Two-sided bounds on the detachment energies of H₂BCH₂⁻

H₂BCH₂⁻ has the twofold axis z pointing from B to C, and its two ends twisted by τ from the planar (yz) form. It has B–H = 1.24 Å, B–C = 1.46 Å, C–H′ = 1.11 Å, ∠HBC = 122°, ∠H′CB = 124° and τ = 0°. Ĥ is the Coulomb Hamiltonian of 8 electrons (8 more are frozen) in 9 orbitals: 1b₂² 5a₁² 2b₂² 1b₁² of Hartree–Fock (RHF) in aug-cc-pVDZ, and the lowest 5 of the 6 virtual combinations closest to the STO-3G space. Its rounded integrals define a finite-basis problem, not the continuum one. Energies are in eV, with totals counted from E(RHF) = −64.841 Eh. The Fock levels are 1b₂ −8.98, 5a₁ −6.99 (36% on C), 2b₂ −5.74 (53% on H), 1b₁ −1.92 (67% on C), 2b₁ 15.16 (68% on B), 3b₂ 21.36 (29% on H′), 6a₁ 23.10, 7a₁ 23.52 (35% on B) and 4b₂ 28.88 (35% on B). Percentages are uncertified weights of orbitals on sets of like atoms and, below, of vectors in excitations i → a of the RHF determinant (only the largest are listed).

ψ is the lowest of 1408 ¹A₁ states (in C₂v). Bound the vertical detachment energies I₁ ≤ I₂ ≤ …, counted within each symmetry, to ²B₁, ²B₂ and ²A₁ states of H₂BCH₂ in the same orbitals, with trial spaces of up to n + 1 holes and n particles (1h, 2h1p, …) and sharp floors under higher levels. Bounds are rounded outwards. Widths are taken from the printed bounds; other table entries, intermediate steps and diagnostics use unrounded values.

As exceptions, the intervals for I + ε and comparisons between bounds come from the printed numbers. In the tables, the Ritz value θ₁ is an upper bound, and so is rounded up.

A converged Temple bound fixes ψ's energy at −1.1670. Counted from there, Ritz values θ_j are upper bounds on I_j. Let W be the Gram matrix of their residuals, with W₁₁ = σ₁². Let β_m be level m + 1, rounded down after an untimed diagonalization and proved by a Cholesky factorization, so that I_(m+1) ≥ β_m. If θ_m < β_m, the eigenvalues of the m×m matrix θ_j δ_jk − W_jk/√((β_m − θ_j)(β_m − θ_k)) are lower bounds on I₁ to I_m (Lehmann; Temple for m = 1).

²B₁ has 1496 states, beginning with 95% 1b₁ hole, 95% 1b₁² → 2b₁, 62% 2b₂² → 2b₁ and 82% 2b₂ 1b₁ → 3b₂, and β₁ = 11.05, β₂ = 16.79 and β₃ = 17.47. The bare 1b₁ hole has θ = 1.917 + 1.167, and 29% of its variance is from 2h1p terms; its largest part is 9.6% 1b₂ 1b₁ → 3b₂. At 2h1p, θ₁ = 2.417, θ₂ = 12.105, W₁₁ = 32.14, W₂₂ = 42.19 and |W₁₂| = 0.2044. Temple gives I₁ ≥ 2.417 − 32.14/(11.05 − 2.417) ≈ −1.31. For m = 2 the diagonal is 2.417 − 32.14/14.373 = 0.18 and 12.105 − 42.19/4.685 = 3.10, and the coupling 0.2044/√(14.373×4.685) = 0.0249, so I₁ ≥ 0.17 and I₂ ≥ 3.09.
space | size | ms | θ₁ | σ₁ | I₁ ≥ (m = 1) | I₁ ≥ (m = 2) | I₁ ≥ (m = 3) | I₂ without β₁
1h | 1 | 2 | 3.09 | 7.15 | −3.35 | – | – | –
2h1p | 19 | 7 | 2.42 | 5.67 | −1.31 | 0.17 | – | [3.09, 12.11]
3h2p | 152 | 8 | 1.73 | 1.56 | 1.45 | 1.49 | −7.12 | [5.66, 11.76]
4h3p | 540 | 25 | 1.691 | 0.781 | 1.625 | 1.650 | 1.651 | [10.88, 11.08]
5h4p | 1061 | 130 | 1.6838 | 0.158 | 1.6811 | 1.6821 | 1.6821 | [10.972, 11.062]
6h5p | 1395 | 290 | 1.6836 | 0.0403 | 1.6833 | 1.6834 | 1.6834 | [11.0544, 11.0552]
At 2h1p, m = 2 is 1.7 times as tight as Temple. At 3h2p, m = 3 is 32 times looser than Temple.

²B₂ has 1552 states, beginning with 92% 2b₂ hole, 89% 1b₂ hole, 92% 2b₂ 1b₁ → 2b₁ and 80% 2b₂ 1b₁ → 2b₁, and β₁ = 8.32, β₂ = 10.99 and β₃ = 15.89. The bare 2b₂ hole has θ = 5.744 + 1.167, and 28% of its variance is from 2h1p terms; its largest part is 15% 2b₂ 1b₁² → 2b₁². At 3h2p, Temple gives I₁ ≥ 5.310 − 1.668²/(8.32 − 5.310) ≈ 4.38.
space | size | ms | θ₁ | σ₁ | I₁ ≥ (m = 1) | I₁ ≥ (m = 2) | I₁ ≥ (m = 3) | I₂ without β₁
1h | 2 | 5 | 6.92 | 6.70 | −24.91 | −44.16 | – | [−4.08, 10.15]
2h1p | 26 | 6 | 6.15 | 5.58 | −8.15 | −3.08 | 2.87 | [4.88, 8.95]
3h2p | 166 | 8 | 5.32 | 1.67 | 4.38 | 4.81 | 5.04 | [7.04, 8.40]
4h3p | 562 | 27 | 5.278 | 0.974 | 4.965 | 5.109 | 5.187 | [8.276, 8.334]
5h4p | 1096 | 140 | 5.2632 | 0.151 | 5.2557 | 5.2592 | 5.2610 | [8.3241, 8.3281]
6h5p | 1440 | 330 | 5.2630 | 0.0657 | 5.2615 | 5.2622 | 5.2625 | [8.3275, 8.3278]
At 2h1p, m = 3 is 4.4 times as tight as Temple.

²A₁ has 1528 states, beginning with 95% 5a₁ hole, 97% 5a₁ 1b₁ → 2b₁, 88% 5a₁ 1b₁ → 2b₁ and 63% 1b₁² → 6a₁, and β₁ = 12.98, β₂ = 16.32 and β₃ = 17.67. The bare 5a₁ hole has θ = 6.990 + 1.167, and 30% of its variance is from 2h1p terms; its largest part is 12% 5a₁ 1b₁² → 2b₁². At 2h1p, Temple gives I₁ ≥ 7.492 − 5.818²/(12.98 − 7.492) ≈ 1.32.
space | size | ms | θ₁ | σ₁ | I₁ ≥ (m = 1) | I₁ ≥ (m = 2) | I₁ ≥ (m = 3)
1h | 1 | 2 | 8.16 | 7.40 | −3.20 | – | –
2h1p | 23 | 7 | 7.50 | 5.82 | 1.32 | −3.12 | –
3h2p | 160 | 8 | 6.59 | 1.68 | 6.13 | 4.54 | −17.26
4h3p | 552 | 26 | 6.56 | 1.12 | 6.35 | 6.42 | 6.41
5h4p | 1081 | 140 | 6.5355 | 0.172 | 6.5308 | 6.5323 | 6.5327
6h5p | 1419 | 300 | 6.5352 | 0.0945 | 6.5338 | 6.5342 | 6.5343
At 5h4p, m = 3 is 1.7 times as tight as Temple. At 3h2p, m = 3 is 52 times looser than Temple.

The best bounds, including those from β, compare with Koopmans' theorem (ε is the Fock level, as rounded) as follows, for the distinct tabulated levels enclosed to within 2 eV:
state | largest part | I | width/I | Koopmans' −ε | I + ε
1 ²B₁ | 95% 1b₁ hole | [1.6834, 1.6836] | 0.012% | 1.92 | [−0.2366, −0.2364]
1 ²B₂ | 92% 2b₂ hole | [5.2625, 5.2630] | 0.0095% | 5.74 | [−0.4775, −0.4770]
1 ²A₁ | 95% 5a₁ hole | [6.5343, 6.5352] | 0.014% | 6.99 | [−0.4557, −0.4548]
2 ²B₂ | 89% 1b₂ hole | [8.3275, 8.3278] | 0.0036% | 8.98 | [−0.6525, −0.6522]
2 ²B₁ | 95% 1b₁² → 2b₁ | [11.0544, 11.0552] | 0.0072% | – | –